Ground state of a quantum tree with five Dirichlet ends

The wires are BC, BE, DF, FG, GH, JK, JL, KM, GO, KO of length 1; AB, CD, FI, HJ, CO, DO, HO of length 3. On each, the Hamiltonian is −d²/dx². At an end marked O, ψ = 0. At the vertices A to M, ψ is continuous and its outgoing slopes add up to zero. Bound the lowest level λ₁.

Bounds are rounded outwards (lower ones down, upper ones up), and the tabulated energies are rounded up. Gaps come from the printed bounds.

The total length is 31, and cutting AB, BC, BE, FI, JL or KM would isolate a part from O, so rearrangement onto an interval with one free end gives λ₁ ≥ π²/3844 ≥ 0.00256.

The torsion function w solves −w″ = 1. Its vertex values, named after the vertices, obey Σ(own − neighbour's)/ℓ = Σℓ/2, summed over a vertex's wires, of lengths ℓ:

2A − 2B = 9
−2A + 14B − 6C − 6E = 15
−6B + 10C − 2D = 21
−2C + 10D − 6F = 21
−2B + 2E = 1
−6D + 14F − 6G − 2I = 15
−2F + 6G − 2H = 3
−6G + 10H − 2J = 21
−2F + 2I = 9
−2H + 14J − 6K − 6L = 15
−2J + 6K − 2M = 3
−2J + 2L = 1
−2K + 2M = 1

So (A, B, C, D, E, F, G, H, I, J, K, L, M) = (2701, 2260, 1819, 1286, 2309, 1194, 710, 789, 1635, 786, 491, 835, 540)/98.

wire | ℓ | w, with x from the first end | maximum | ∫w | ∫w²
AB | 3 | 2701/98 − x²/2 | 27.56 at A | 3831/49 | 2043
BC | 1 | 1130/49 − 4x − x²/2 | 1130/49 at B | 20.89 | 438
BE | 1 | 1130/49 + x − x²/2 | 23.56 at E | 23.39 | 547
CD | 3 | 1819/98 − 46x/147 − x²/2 | 18.56 at C | 2439/49 | 834
DF | 1 | 643/49 − 43x/98 − x²/2 | 643/49 at D | 12.74 | 162
FG | 1 | 597/49 − 435x/98 − x²/2 | 597/49 at F | 9.80 | 98
FI | 3 | 597/49 + 3x − x²/2 | 16.68 at I | 2232/49 | 697
GH | 1 | 355/49 + 64x/49 − x²/2 | 8.051 at H | 7.73 | 60
HJ | 3 | 789/98 + 73x/49 − x²/2 | 9.161 at x = 73/49 | 369/14 | 232
JK | 1 | 393/49 − 123x/49 − x²/2 | 393/49 at J | 6.60 | 44
JL | 1 | 393/49 + x − x²/2 | 8.520 at L | 8.35 | 70
KM | 1 | 491/98 + x − x²/2 | 270/49 at M | 5.34 | 29
CO | 3 | 1819/98 − 689x/147 − x²/2 | 18.56 at C | 30.09 | 388
DO | 3 | 643/49 − 845x/294 − x²/2 | 643/49 at D | 21.93 | 204
GO | 1 | 355/49 − 661x/98 − x²/2 | 355/49 at G | 3.71 | 18
HO | 3 | 789/98 − 58x/49 − x²/2 | 8.051 at H | 702/49 | 85
KO | 1 | 491/98 − 221x/49 − x²/2 | 5.010 at K | 2.59 | 9

For a positive function, the least value of −w″/w is a lower bound (Barta), so λ₁ ≥ 1/max w ≥ 0.03628. As a trial state, w gives λ₁ ≤ ∫w/∫w² ≈ 367.4/5958, at most 0.06167.

A bound on λ₂ comes from the trace of the Green function. Between vertices it is the inverse R of the conductance matrix, and 147R has the lower triangle

A: 851
B: 410 410
C: 263 263 263
D: 85 85 85 170
E: 410 410 263 85 557
F: 54 54 54 108 54 162
G: 23 23 23 46 23 69 92
H: 15 15 15 30 15 45 60 135
I: 54 54 54 108 54 162 69 45 603
J: 6 6 6 12 6 18 24 54 18 198
K: 3 3 3 6 3 9 12 27 9 99 123
L: 6 6 6 12 6 18 24 54 18 198 99 345
M: 3 3 3 6 3 9 12 27 9 99 123 99 270

Setting ψ = 0 at all vertices lowers no level, and reduces Σ1/λₙ by T = Σℓ(Rᵤᵤ + Rᵤᵥ + Rᵥᵥ)/3 = (5013 + 936 + 1377 + 1554 + 440 + 323 + 2781 + 287 + 1161 + 420 + 741 + 516 + 789 + 510 + 92 + 405 + 123)/441 = 17468/441. It leaves the lowest levels π²/9 and π²/9. So 1/λ₁ ≤ T + 9/π², or λ₁ ≥ 0.02467, and 1/λ₂ ≤ T + 18/π² − 1/0.06167, or λ₂ ≥ 0.0396. That fails to clear 0.06167.

Grounding one more vertex (ψ = 0 there) gives a lowest level of at most λ₂. The new torsion function peaks at 687/46 for A, 13.65 for B, 12.873 for C, 21 for D, 14.40 for E, 47/2 for F, 103/4 for G, 80/3 for H, 26.07 for I, 601/22 for J, 1125/41 for K, 1261/46 for L and 55/2 for M. With C grounded it has A = 9, B = 9/2, D = 3747/526, E = 5, F = 2202/263, G = 2957/526, H = 1839/263, I = 6771/526, J = 1998/263, K = 1262/263, L = 4259/526, M = 2787/526 and peaks at I, so Barta gives λ₂ ≥ 0.0776.

With more digits, the energy of w is 367.364/5957.84 ≈ 0.0616606, and its variance is 31/5957.84 − 0.0616606² ≈ 0.0014012. Temple's bound is 0.0616606 − 0.0014012/(0.0776 − 0.0616606), which leaves nothing. Each further step solves −v″ = w and replaces w by v. The table gives its energy and variance, and Temple's bound both with λ₂ ≥ 0.0776 and with λ₂ ≥ 0.122, which an exact count of levels proves.

step | upper | variance | lower, with 0.0776 | with 0.122 | smaller gap/upper | time so far
1 | 0.061661 | 0.0014012 | no bound | 0.03843 | 38% | <1 ms
2 | 0.05376 | 0.00011754 | 0.04882 | 0.05203 | 3.2% | 3 ms
3 | 0.052533 | 1.86×10⁻⁵ | 0.05179 | 0.05226 | 0.52% | 5 ms
4 | 0.0523263 | 3.165×10⁻⁶ | 0.052201 | 0.052280 | 0.088% | 8 ms